Which excitation classes a density-matrix bound needs: cis-diazene (HNNH), (8e, 8o)

The model geometry is planar C2v, with these bond lengths in Å: N1–N2 1.23; N1–H1, N2–H2 1.04. Angle: H1–N1–N2 113°. Dihedral: H1–N1–N2–H2 0°. H is the Coulomb Hamiltonian of 8 electrons in the 8 natural orbitals of a ¹A₁ CASSCF/def2-SVP solution, with 4 inner orbitals (2 a₁, 2 b₂) kept full. This finite model is defined by its integrals in double precision, and its lower bounds say nothing about the continuum.

Orbitals (C2v labels; main atomic weights):
1 (a₁): σ(N1–N2); N 2p 72%, N 2s 15%
2 (a₁): σ(N–H, N–N); N 2p 76%, H 1s 22%
3 (b₂): σ(N–H); N 2p 50%, H 1s 44%
4 (b₁): π(N1–N2); N 2p 100%
5 (a₂): π*(N1–N2); N 2p 99%
6 (b₂): σ*(N–H, N–N); H 1s 35%, N 2p 33%
7 (a₁): σ*(N–H); H 1s 57%, N 2p 21%
8 (b₂): σ*(N1–N2); N 2p 69%, H 1s 19%

The determinant Φ with occupations |22220000⟩ lies at −109.8956 hartree. E is H's lowest singlet eigenvalue, in millihartree (mEh) from there, and −E will be called the correlation energy. If operators are sorted by whether each index is filled or empty in Φ, which classes tighten the lower bound?

Energy bounds are rounded outwards (lower ones down, upper ones up). The gaps and percentages that follow come from the printed numbers.

⟨H⟩ is linear in the one- and two-electron density matrices (the moments), so its minimum under conditions that every state obeys is a lower bound, here certified in interval arithmetic. The minimizing moments are called the optimum. With annihilators a, occupations n = a†a and their total N, ⟨B†B⟩ ≥ 0 for any linear combination B of monomials aa (D), a†a† (Q) or a†a (G). For aaa (T1) or a†aa (T2), the three-electron terms cancel in ⟨B†B + BB†⟩ ≥ 0. The moments are spin-invariant, and obey the sum rules ⟨X(N − 8)⟩ = ⟨XS_z⟩ = 0 for X = 1 or a†a.

Full CI (480 ¹A₁ functions) gives a state Ψ with the leading weights |22220000⟩ 0.925, |22202000⟩ 0.031, |21211001⟩ 0.0066, |12211100⟩ 0.0049, |12120110⟩ 0.0040, |21120110⟩ 0.0032 and occupations 1.980, 1.975, 1.973, 1.918, 0.082, 0.026, 0.024, 0.021. Ψ proves E ≤ −136.027 and is numerically exact, so a lower bound's gap to that is its own slack. DQG gives E ≥ −147.12 in 0.1 s, a gap of 11.093 mEh, or 8.2% of the correlation energy.

Write o for an annihilator on the filled orbitals 1, 2, 3 and 4, and v for one on the empty 5, 6, 7 and 8. The column Φ has ⟨B†B⟩, or ⟨B†B + BB†⟩, in Φ for a monomial B on distinct spin orbitals. Moments are uncertified. Barring one class of monomials from the B of DQG gives:
class | monomials | Φ | E ≥ without it | factor on the gap
oo (D) | C(8,2) = 28 | 1 | −152.12 | ×1.45
ov (D) | 8×8 = 64 | 0 | −148.15 | ×1.09
vv (D) | C(8,2) = 28 | 0 | −152.21 | ×1.46
o†o† (Q) | C(8,2) = 28 | 0 | −151.37 | ×1.38
o†v† (Q) | 8×8 = 64 | 0 | −147.74 | ×1.06
v†v† (Q) | C(8,2) = 28 | 1 | −151.29 | ×1.38
o†o (G) | 8×8 = 64 | 0 | −250.9 | ×10.4
o†v (G) | 8×8 = 64 | 0 | −703 | ×51.1
v†o (G) | 8×8 = 64 | 1 | −680 | ×49.0
v†v (G) | 8×8 = 64 | 0 | −280.8 | ×13.1

Without vv, the optimum violates D, for example on orbitals 4 [π(N1–N2)], 5 [π*(N1–N2)] and 7 [σ*(N–H)]. Take B₁ = a₄↓a₄↑, B₂ = a₅↓a₅↑ and B₃ = a₇↓a₇↑.
rounded mean of | Ψ | optimum
B₁†B₁ = n₄↑n₄↓ | 0.952 | 0.950
B₂†B₂ = n₅↑n₅↓ | 0.033 | 0.038
B₃†B₃ = n₇↑n₇↓ | 0.006 | 0.006
B₁†B₂ = a†₄↑a†₄↓a₅↓a₅↑ | −0.176 | −0.192
B₁†B₃ = a†₄↑a†₄↓a₇↓a₇↑ | −0.004 | −0.018
B₂†B₃ = a†₅↑a†₅↓a₇↓a₇↑ | 0.002 | −0.017
For B = B₁ + 3B₂ + 3B₃, the last column gives ⟨B†B⟩ = 0.950 + 9×0.038 + 9×0.006 − 6×0.192 − 6×0.018 − 18×0.017 = −0.220, against 0.259 in Ψ.

Without o†o†, the optimum violates Q, for example on orbitals 3 [σ(N–H)], 4 [π(N1–N2)] and 5 [π*(N1–N2)]. Take B₁ = a†₅↑a†₅↓, B₂ = a†₄↑a†₄↓ and B₃ = a†₃↑a†₃↓.
rounded mean of | Ψ | optimum
B₁†B₁ = (1−n₅↑)(1−n₅↓) = 1 − n₅↑ − n₅↓ + n₅↑n₅↓ | 0.952 | 0.949
B₂†B₂ = (1−n₄↑)(1−n₄↓) = 1 − n₄↑ − n₄↓ + n₄↑n₄↓ | 0.033 | 0.041
B₃†B₃ = (1−n₃↑)(1−n₃↓) = 1 − n₃↑ − n₃↓ + n₃↑n₃↓ | 0.007 | 0.007
B₁†B₂ = a₅↓a₅↑a†₄↑a†₄↓ = a†₄↑a†₄↓a₅↓a₅↑ | −0.176 | −0.190
B₁†B₃ = a₅↓a₅↑a†₃↑a†₃↓ = a†₃↑a†₃↓a₅↓a₅↑ | −0.012 | −0.049
B₂†B₃ = a₄↓a₄↑a†₃↑a†₃↓ = a†₃↑a†₃↓a₄↓a₄↑ | 0.003 | −0.013
For B = B₁ + 3B₂ + 3B₃, the last column gives ⟨B†B⟩ = 0.949 + 9×0.041 + 9×0.007 − 6×0.190 − 6×0.049 − 18×0.013 = −0.287, against 0.238 in Ψ.

Without o†v, the optimum violates G, for example on orbitals 2 [σ(N–H, N–N)], 4 [π(N1–N2)], 5 [π*(N1–N2)] and 8 [σ*(N1–N2)]. Take B₁ = a†₅↓a₄↓, B₂ = a†₈↑a₂↑ and B₃ = a†₄↑a₅↑.
rounded mean of | Ψ | optimum
B₁†B₁ = n₄↓(1−n₅↓) = n₄↓ − n₄↓n₅↓ | 0.958 | 0.909
B₂†B₂ = n₂↑(1−n₈↑) = n₂↑ − n₂↑n₈↑ | 0.984 | 0.898
B₃†B₃ = (1−n₄↑)n₅↑ = n₅↑ − n₄↑n₅↑ | 0.040 | 0.090
B₁†B₂ = a†₄↓a₅↓a†₈↑a₂↑ = −a†₄↓a†₈↑a₅↓a₂↑ | −0.009 | −0.001
B₁†B₃ = a†₄↓a₅↓a†₄↑a₅↑ = a†₄↑a†₄↓a₅↓a₅↑ | −0.176 | −0.286
B₂†B₃ = a†₂↑a₈↑a†₄↑a₅↑ = −a†₂↑a†₄↑a₈↑a₅↑ | 0.032 | 0.264
For B = B₁ − B₂ + 3B₃, the last column gives ⟨B†B⟩ = 0.909 + 0.898 + 9×0.090 + 2×0.001 − 6×0.286 − 6×0.264 = −0.681, against 1.072 in Ψ.

Now add one three-index class to DQG. An eigenvalue is the least value of a condition's mean square over B with coefficients of norm 1, here at the DQG optimum (– if above −10⁻⁵).
class | monomials | Φ | eigenvalue | E ≥ | gap closed
ooo (T1) | C(8,3) = 56 | 1 | – | −147.12 | 0%
oov (T1) | C(8,2)×8 = 224 | 0 | −0.0039 | −142.57 | 41%
ovv (T1) | 8×C(8,2) = 224 | 0 | −0.0040 | −143.33 | 34%
vvv (T1) | C(8,3) = 56 | 1 | – | −147.12 | 0%
o†oo (T2) | 8×C(8,2) = 224 | 0 | −0.00007 | −147.12 | 0%
o†ov (T2) | 8×8×8 = 512 | 0 | −0.0041 | −143.52 | 32%
o†vv (T2) | 8×C(8,2) = 224 | 1 | – | −147.12 | 0%
v†oo (T2) | 8×C(8,2) = 224 | 1 | – | −147.12 | 0%
v†ov (T2) | 8×8×8 = 512 | 0 | −0.0036 | −143.24 | 35%
v†vv (T2) | 8×C(8,2) = 224 | 0 | −0.00017 | −147.12 | 0%

Within oov, the DQG optimum violates T1, for example on orbitals 1 [σ(N1–N2)], 3 [σ(N–H)] and 6 [σ*(N–H, N–N)]. For B = a₆↑a₃↑a₁↑ (braces are anticommutators), {B†, B} = n₁↑n₃↑n₆↑ + (1−n₁↑)(1−n₃↑)(1−n₆↑) = 1 − n₁↑ − n₃↑ − n₆↑ + n₁↑n₃↑ + n₁↑n₆↑ + n₃↑n₆↑ has the mean 0.0017 in Ψ, but −0.0019 in that optimum. Alone, this inequality gives E ≥ −147.03, closing 0.8% of the gap.

Two classes in the same B also bring their cross terms. The best six of the 21 pairs within T1 or T2:
pair | their separate shares | E ≥ | gap closed
o†oo with v†ov | 0% and 35% | −140.30 | 61%
o†ov with v†vv | 32% and 0% | −140.34 | 61%
oov with ovv | 41% and 34% | −140.72 | 58%
o†ov with v†ov | 32% and 35% | −141.30 | 52%
o†vv with v†ov | 0% and 35% | −141.54 | 50%
oov with vvv | 41% and 0% | −141.56 | 50%

Across o†oo and v†ov, the DQG optimum violates T2, for example on orbitals 1 [σ(N1–N2)], 2 [σ(N–H, N–N)], 3 [σ(N–H)], 6 [σ*(N–H, N–N)], 7 [σ*(N–H)] and 8 [σ*(N1–N2)]. Take B₁ = a†₂↑a₃↑a₁↑, B₂ = a†₈↑a₆↑a₃↑ and B₃ = a†₇↑a₆↑a₁↑.
rounded mean of | Ψ | DQG
{B₁†, B₁} = n₁↑(1−n₂↑)n₃↑ + (1−n₁↑)n₂↑(1−n₃↑) = n₂↑ − n₁↑n₂↑ + n₁↑n₃↑ − n₂↑n₃↑ | 0.0122 | 0.0081
{B₂†, B₂} = n₃↑n₆↑(1−n₈↑) + (1−n₃↑)(1−n₆↑)n₈↑ | 0.0093 | 0.0077
{B₃†, B₃} = n₁↑n₆↑(1−n₇↑) + (1−n₁↑)(1−n₆↑)n₇↑ | 0.0088 | 0.0051
{B₁†, B₂} = −[n₃↑ + (1−n₃↑)]a†₁↑a†₈↑a₆↑a₂↑ = −a†₁↑a†₈↑a₆↑a₂↑ | 0.0062 | 0.0072
{B₁†, B₃} = [n₁↑ + (1−n₁↑)]a†₃↑a†₇↑a₆↑a₂↑ = a†₃↑a†₇↑a₆↑a₂↑ | −0.0041 | −0.0041
{B₂†, B₃} = −[n₆↑ + (1−n₆↑)]a†₃↑a†₇↑a₈↑a₁↑ = −a†₃↑a†₇↑a₈↑a₁↑ | 0.0017 | 0.0020
For B = B₁ − B₂ + B₃, the last column gives ⟨B†B + BB†⟩ = 0.0081 + 0.0077 + 0.0051 − 2×0.0072 − 2×0.0041 − 2×0.0020 = −0.0057, against 0.0063 in Ψ. Alone, this 3×3 block gives E ≥ −147.01, closing 1.0% of the gap.

Across o†ov and v†vv, the DQG optimum violates T2, for example on orbitals 1 [σ(N1–N2)], 2 [σ(N–H, N–N)], 3 [σ(N–H)], 6 [σ*(N–H, N–N)], 7 [σ*(N–H)] and 8 [σ*(N1–N2)]. Take B₁ = a†₆↑a₈↑a₇↑, B₂ = a†₁↑a₇↑a₂↑ and B₃ = a†₃↑a₈↑a₂↑.
rounded mean of | Ψ | DQG
{B₁†, B₁} = (1−n₆↑)n₇↑n₈↑ + n₆↑(1−n₇↑)(1−n₈↑) = n₆↑ − n₆↑n₇↑ − n₆↑n₈↑ + n₇↑n₈↑ | 0.0126 | 0.0108
{B₂†, B₂} = (1−n₁↑)n₂↑n₇↑ + n₁↑(1−n₂↑)(1−n₇↑) | 0.0107 | 0.0077
{B₃†, B₃} = n₂↑(1−n₃↑)n₈↑ + (1−n₂↑)n₃↑(1−n₈↑) | 0.0068 | 0.0021
{B₁†, B₂} = −[n₇↑ + (1−n₇↑)]a†₁↑a†₈↑a₆↑a₂↑ = −a†₁↑a†₈↑a₆↑a₂↑ | 0.0062 | 0.0072
{B₁†, B₃} = [n₈↑ + (1−n₈↑)]a†₃↑a†₇↑a₆↑a₂↑ = a†₃↑a†₇↑a₆↑a₂↑ | −0.0041 | −0.0041
{B₂†, B₃} = −[n₂↑ + (1−n₂↑)]a†₃↑a†₇↑a₈↑a₁↑ = −a†₃↑a†₇↑a₈↑a₁↑ | 0.0017 | 0.0020
For B = B₁ − B₂ + B₃, the last column gives ⟨B†B + BB†⟩ = 0.0108 + 0.0077 + 0.0021 − 2×0.0072 − 2×0.0041 − 2×0.0020 = −0.0060, against 0.0061 in Ψ. Alone, this 3×3 block gives E ≥ −146.99, closing 1.2% of the gap.

From the best pair, classes are added according to the eigenvalue that they expose at the last optimum.
added | eigenvalue | spin-adapted operators | E ≥ | gap over −E | DQG gap closed | seconds
o†oo, v†ov | −0.0063 | 280 | −140.30 | 3.1% | 61% | 0.3
o†ov | −0.0020 | 472 | −139.46 | 2.5% | 69% | 0.5
o†vv | −0.0013 | 560 | −137.753 | 1.3% | 84% | 0.7
v†vv | −0.00052 | 648 | −136.990 | 0.71% | 91% | 1.0
v†oo | −0.00014 | 736 | −136.502 | 0.35% | 96% | 1.2
ooo, oov, ovv, vvv | not calculated | 960 | −136.498 | 0.35% | 96% | 1.4

With 29% of the operators, o†oo and v†ov bring 64% of what all of T1 and T2 bring.